The third electron miniband of a nonpolar GaN/AlGaN superlattice with eight layers in 11.6 nm

At zero in-plane momentum, an electron's envelope u(z) has H = −(d/dz) p (d/dz) + V, with p = (38.1/m) meV nm² for a relative mass m. These model layers repeat without end:

layer | material | d (nm) | V (meV) | m
1 | Al0.5Ga0.5N | 0.5 | 850 | 0.26
2 | GaN | 2.5 | 0 | 0.2
3 | Al0.5Ga0.5N | 0.5 | 850 | 0.26
4 | GaN | 2 | 0 | 0.2
5 | Al0.25Ga0.75N | 0.8 | 400 | 0.23
6 | GaN | 2.5 | 0 | 0.2
7 | Al0.5Ga0.5N | 0.8 | 850 | 0.26
8 | GaN | 2 | 0 | 0.2

Enclose miniband 3 for all Bloch vectors, in meV.

All bounds are rounded outwards (lower ones down, upper ones up). Widths, gaps and percentages come from the printed bounds.

A free (Neumann) cut lets u jump, so it can only lower the levels. A hard (Dirichlet) one forces u = 0, and can only raise them. Neither leaves any dependence on the Bloch vector. Cutting all eight interfaces leaves boxes with levels V + p(jπ/d)², from j = 0 if free and j = 1 if hard. Here p ≈ 146.538, 190.50, 146.538, 190.50, 165.652, 190.50, 146.538, 190.50 and pπ²/d² ≈ 5785.1, 300.83, 5785.1, 470.04, 2554.6, 300.83, 2259.8, 470.04. Rounded outwards, the free levels start 0, 0, 0, 0 and the hard ones 301, 301, 471, 471.

Cutting through the middles of layers 1, 3, 5 and 7 leaves four wells.

between layers | lowest free levels ≥ | lowest hard levels ≤
1 and 3 | 97.7, 438.1 | 198.5, 797.9
3 and 5 | 107.9, 505.9 | 258.8, 1042.5
5 and 7 | 94.0, 404.3 | 171.9, 691.0
7 and 1 | 141.3 | 260.2

Sorted, these put miniband 3 in [107.9, 258.8] and miniband 4 above 141.3, which doesn't separate them.

Each level is certified by a count. A layer's solution with end values u and w gives ⟨H − E⟩ = a(u² + w²) − 2buw, where q = √(|E − V|/p), a = pq cot qd and b = pq/sin qd (hyperbolic if E < V). Adding these forms gives an exact Schur complement, a cyclic matrix in which neighbouring interfaces couple by −b (the last by +b if u is antiperiodic). So the levels below E number Σ ⌊qd/π⌋, over layers with E > V, plus that matrix's negative pivots (Wittrick–Williams).

By Floquet theory the bottom of miniband 3 is the third periodic level. At E = 175.6, with p and q unrounded in the later columns:

layer | E − V | q | qd | a | b
1 | −674.4 | 2.1453 | 1.073 | 397.703 | 243.602
2 | 175.6 | 0.9601 | 2.400 | −199.764 | 270.846
3 | −674.4 | 2.1453 | 1.073 | 397.703 | 243.602
4 | 175.6 | 0.9601 | 1.920 | −66.638 | 194.660
5 | −224.4 | 1.1639 | 0.931 | 263.709 | 179.917
6 | 175.6 | 0.9601 | 2.400 | −199.764 | 270.846
7 | −674.4 | 2.1453 | 1.716 | 335.357 | 116.784
8 | 175.6 | 0.9601 | 1.920 | −66.638 | 194.660

From the interface before layer 1, the diagonal is 331.065, 197.939, 197.939, 331.065, 197.071, 63.945, 135.593, 268.719 and the corner entry −194.660. These rounded entries have pivots 331, 18.7, −3726, 347, 87.9, −304, 377, 0.098, of the same signs as the exact ones, so the count is 0 + 2 = 2 and the bottom is above 175.6.

The top of miniband 3 is the third antiperiodic level. At E = 194.2:

layer | E − V | q | qd | a | b
1 | −655.8 | 2.1155 | 1.058 | 395.01 | 244.81
2 | 194.2 | 1.0097 | 2.524 | −270.89 | 332.23
3 | −655.8 | 2.1155 | 1.058 | 395.01 | 244.81
4 | 194.2 | 1.0097 | 2.019 | −92.56 | 213.46
5 | −205.8 | 1.1146 | 0.892 | 259.24 | 181.97
6 | 194.2 | 1.0097 | 2.524 | −270.89 | 332.23
7 | −655.8 | 2.1155 | 1.692 | 331.75 | 118.13
8 | 194.2 | 1.0097 | 2.019 | −92.56 | 213.46

From the interface before layer 1, the diagonal is 302.45, 124.12, 124.12, 302.45, 166.68, −11.65, 60.86, 239.19 and the corner entry 213.46. These rounded entries have pivots 302, −74.0, 1615, 265, −5.0, 6554, 44.0, −3.9, of the same signs as the exact ones, so the count is 0 + 3 = 3 and the top is below 194.2.

Bisecting on the same count gives the levels for each choice of cut:

cut at | bottom ≥ | top ≤ | excess over the last row's width | time
every interface | 0 | 471 | 2440% | –
every barrier | 107.9 | 258.8 | 714% | 0.3 s
middle of layer 1 only | 156.9 | 205.8 | 164% | 60 ms on average
middle of layer 2 only | 132.7 | 195.8 | 240% | –
middle of layer 3 only | 161.1 | 208.1 | 154% | –
middle of layer 4 only | 175.2 | 207.0 | 72% | –
middle of layer 5 only | 148.7 | 197.8 | 165% | –
middle of layer 6 only | 140.5 | 209.9 | 274% | –
middle of layer 7 only | 173.5 | 194.2 | 12% | –
middle of layer 8 only | 175.5 | 198.1 | 22% | –
no cut | 175.60 | 194.14 | – | 50 ms

The free cut in layer 5 loses about 27 at the bottom. Adding γu² just after it and subtracting γu² just before it changes nothing in the uncut crystal, but makes the bound 170.29 at γ = −190, 175.60 at γ = −370 and 167.52 at γ = −750 meV nm. These γ are chosen from the uncut crystal's edge state, as about half, once and twice its p(du/dz)/u ≈ −373 there.

With no cut, the bottom is also at most 175.61 and the top at least 194.13, so the width lies in [18.52, 18.54]. Miniband 2 ends in [131.22, 131.23], so the gap below lies in [44.37, 44.39]. Miniband 4 starts in [209.92, 209.93], so the gap above lies in [15.78, 15.80].